A random-field ferromagnet on the checkerboard lattice, repeating every 18 sites

The infinite checkerboard lattice consists of the integer points (x, y) with x + y odd, with metric R² = x² + y². Only symmetries that also keep the grid of points with x and y both even count. Spins σ = ±1 have H = −Σ J σσ′ − Σ η σ, with bonds on the pairs at R² = 2 and those at 4 with a grid point at their midpoint. The couplings have periods (6,0) and (0,6). A cell's sites are a (1,0), b (3,0), c (5,0), d (0,1), e (2,1), f (4,1), g (1,2), h (3,2), i (5,2), j (0,3), k (2,3), l (4,3), m (1,4), n (3,4), o (5,4), p (0,5), q (2,5), r (4,5). Two letters name a bond, which may cross into the next cell. Unless listed, J = 1 and η = 0.

Sample 1: η = 1 on k; η = 2 on h; η = −5 on r; η = 5 on g, l; η = −6 on j; η = 6 on f.
Sample 2: η = 1 on b; η = 2 on d, l; η = −3 on c, o, r; η = −5 on k; η = 5 on e, q; η = −6 on j, n; η = 6 on h, p.
Sample 3: η = 3 on q; η = −4 on n; η = 5 on d, l.
Sample 4: η = −2 on f; η = 2 on o; η = 3 on c, g; η = −4 on m; η = 4 on a; η = −5 on n; η = 5 on r; η = −6 on j.

Bound each sample's ground-state energy per cell, E₀, over all configurations of the infinite lattice.

Per cell, E = −S + 2W, where S is the sum of the strengths |J| and |η|, and W is that sum over the broken (positive) terms. A path of bonds between opposite fields, written [a…b], must break a bond or an end's field. If such paths are weighted so that those through each term add to at most its strength, their total weight is at most W. Those tried here repeat no letter and have at most 6 terms.

Sample 1 has S = 84. Its shortest candidates have 3 terms ([fr], [gj], [lr]), and the best weights give W ≥ 3. Breaking fr, gj, lr in every cell would pay for these, but gives [fcr] no break. Allowing up to 4, 5 terms (21, 104 candidates) gives 10, 11.
The certificate puts weight 1 on [fr], [gj], [lr], [fcr], [fbr], [jmk], [jol], [jil], [lnr], [gdpj], [hidj]. So E₀ ≥ −84 + 2·11 = −62.
Setting σ = +1 on the whole cell breaks j, r (a single letter is a field), so W = 11 and E₀ = −62. The shortest paths proved 27% of W.

Sample 2 has S = 107. Its shortest candidates have 3 terms ([bc], [br], [cd], [cp], [dj], [ek], [hk], [jp], [kq], [ln], [lo], [lr], [nq], [op]), and the best weights give W ≥ 12. Breaking cd, cp, dj, ek, hk, jp, kq, nq, op, b, l in every cell would pay for these, but gives [cfh] no break. Allowing up to 4 terms (89 candidates) gives 21.
The certificate puts weight 1 on [cp], [dj], [ek], [hk], [jp], [kq], [ln], [lr], [nq], [op], [bro], [caq], [cbe], [dcr], [egk], [hfr], [hlo], [hij], [hgj], [jmp], [nmq]. So E₀ ≥ −107 + 2·21 = −65.
Setting σ = −1 only on j, k, m, n, o, r breaks br, cr, dj, ek, fr, gj, gk, hk, ij, jp, kq, ln, lo, lr, mp, mq, nq, op, c, so W = 21 and E₀ = −65. The shortest paths proved 57% of W.

Sample 3 has S = 71. Its shortest candidates have 3 terms ([ln], [nq]), and the best weights give W ≥ 2. Breaking ln, nq in every cell would pay for these, but gives [lon] no break. Allowing up to 4 terms (6 candidates) gives 4.
The certificate puts weight 1 on [ln], [nq], [nkq], [nmq]. So E₀ ≥ −71 + 2·4 = −63.
Setting σ = +1 on the whole cell breaks n, so W = 4 and E₀ = −63. The shortest paths proved 50% of W.

Sample 4 has S = 88. Its shortest candidates have 3 terms ([cf], [fr], [gj], [jo], [mo], [no], [nr]), and the best weights give W ≥ 6. Breaking cf, fr, gj, nr, o in every cell would pay for these, but gives [adj] no break. Allowing up to 4, 5 terms (45, 208 candidates) gives 14, 16.
The certificate puts weight 1 on [cf], [fr], [gj], [jo], [mo], [nr], [apm], [aqn], [cpj], [cdj], [gkn], [gij], [nlr], [nor], [aekm], [mqbr]. So E₀ ≥ −88 + 2·16 = −56.
Setting σ = −1 only on j, m, n breaks dj, gj, ij, jo, jp, km, kn, ln, mo, mp, mq, no, nq, nr, f, so W = 16 and E₀ = −56. The shortest paths proved 38% of W.

All this took 2 s.